Ground state of a quantum graph with two independent loops and seven Dirichlet ends

The wires are AB, AC, BE, CD, DI, EF, FG, FH, GI, HI, AO, BO, CO, DO, EO, GO, HO of length 1. On each, the Hamiltonian is −d²/dx². At an end marked O, ψ = 0. At the vertices A to I, ψ is continuous and its outgoing slopes add up to zero. Bound the lowest level λ₁.

Bounds are rounded outwards (lower ones down, upper ones up), and the tabulated energies are rounded up. Gaps come from the printed bounds.

The total length is 17, and every point has two routes to O that share no wire, so rearrangement onto an interval gives λ₁ ≥ π²/289 ≥ 0.0341.

The torsion function w solves −w″ = 1. Its vertex values, named after the vertices, obey Σ(own − neighbour's)/ℓ = Σℓ/2, summed over a vertex's wires, of lengths ℓ:

6A − 2B − 2C = 3
−2A + 6B − 2E = 3
−2A + 6C − 2D = 3
−2C + 6D − 2I = 3
−2B + 6E − 2F = 3
−2E + 6F − 2G − 2H = 3
−2F + 6G − 2I = 3
−2F + 6H − 2I = 3
−2D − 2G − 2H + 6I = 3

So (A, B, C, D, E, F, G, H, I) = (75, 78, 78, 90, 90, 123, 105, 105, 123)/46.

wire | ℓ | w, with x from the first end | maximum | ∫w | ∫w²
AB | 1 | 75/46 + 13x/23 − x²/2 | 1.790 at x = 13/23 | 1.746 | 3.052
AC | 1 | 75/46 + 13x/23 − x²/2 | 1.790 at x = 13/23 | 1.746 | 3.052
BE | 1 | 39/23 + 35x/46 − x²/2 | 1.985 at x = 35/46 | 1.909 | 3.653
CD | 1 | 39/23 + 35x/46 − x²/2 | 1.985 at x = 35/46 | 1.909 | 3.653
DI | 1 | 45/23 + 28x/23 − x²/2 | 123/46 at I | 2.399 | 5.797
EF | 1 | 45/23 + 28x/23 − x²/2 | 123/46 at F | 2.399 | 5.797
FG | 1 | 123/46 + 5x/46 − x²/2 | 2.680 at x = 5/46 | 2.562 | 6.576
FH | 1 | 123/46 + 5x/46 − x²/2 | 2.680 at x = 5/46 | 2.562 | 6.576
GI | 1 | 105/46 + 41x/46 − x²/2 | 2.680 at x = 41/46 | 2.562 | 6.576
HI | 1 | 105/46 + 41x/46 − x²/2 | 2.680 at x = 41/46 | 2.562 | 6.576
AO | 1 | 75/46 − 26x/23 − x²/2 | 75/46 at A | 0.899 | 1.030
BO | 1 | 39/23 − 55x/46 − x²/2 | 39/23 at B | 0.931 | 1.108
CO | 1 | 39/23 − 55x/46 − x²/2 | 39/23 at C | 0.931 | 1.108
DO | 1 | 45/23 − 67x/46 − x²/2 | 45/23 at D | 1.062 | 1.447
EO | 1 | 45/23 − 67x/46 − x²/2 | 45/23 at E | 1.062 | 1.447
GO | 1 | 105/46 − 41x/23 − x²/2 | 105/46 at G | 1.225 | 1.935
HO | 1 | 105/46 − 41x/23 − x²/2 | 105/46 at H | 1.225 | 1.935

For a positive function, the least value of −w″/w is a lower bound (Barta), so λ₁ ≥ 1/max w ≥ 0.3731. As a trial state, w gives λ₁ ≤ ∫w/∫w² ≈ 29.69/61.32, at most 0.4842.

Grounding one more vertex (ψ = 0 there) gives a lowest level of at most λ₂. The new torsion function peaks at 2.529 for A, 2.523 for B, 2.523 for C, 2.337 for D, 2.337 for E, 1.807 for F, 13/8 for G, 13/8 for H and 1.807 for I. With G grounded it has A = 3/2, B = 3/2, C = 3/2, D = 3/2, E = 3/2, F = 3/2, H = 3/2, I = 3/2 and peaks on AB, on AC, on BE, on CD, on DI, on EF, on FH and on HI, so Barta gives λ₂ ≥ 0.615.

With more digits, the energy of w is 29.6884/61.3191 ≈ 0.484162, and its variance is 17/61.3191 − 0.484162² ≈ 0.042825. Temple's bound is 0.484162 − 0.042825/(0.615 − 0.484162), so λ₁ ≥ 0.1568, no better than Barta's 0.3731. Each further step solves −v″ = w and replaces w by v. The table gives its energy and variance, and Temple's bound both with λ₂ ≥ 0.615 and with λ₂ ≥ 1.01, which an exact count of levels proves.

step | upper | variance | lower, with 0.615 | with 1.01 | smaller gap/upper | time so far
1 | 0.48417 | 0.042825 | 0.1568 | 0.4027 | 17% | <1 ms
2 | 0.4699 | 0.00182 | 0.4573 | 0.4665 | 0.72% | 3 ms
3 | 0.46733 | 0.000377 | 0.46477 | 0.46663 | 0.15% | 5 ms
4 | 0.466784 | 8.1×10⁻⁵ | 0.46623 | 0.46663 | 0.033% | 8 ms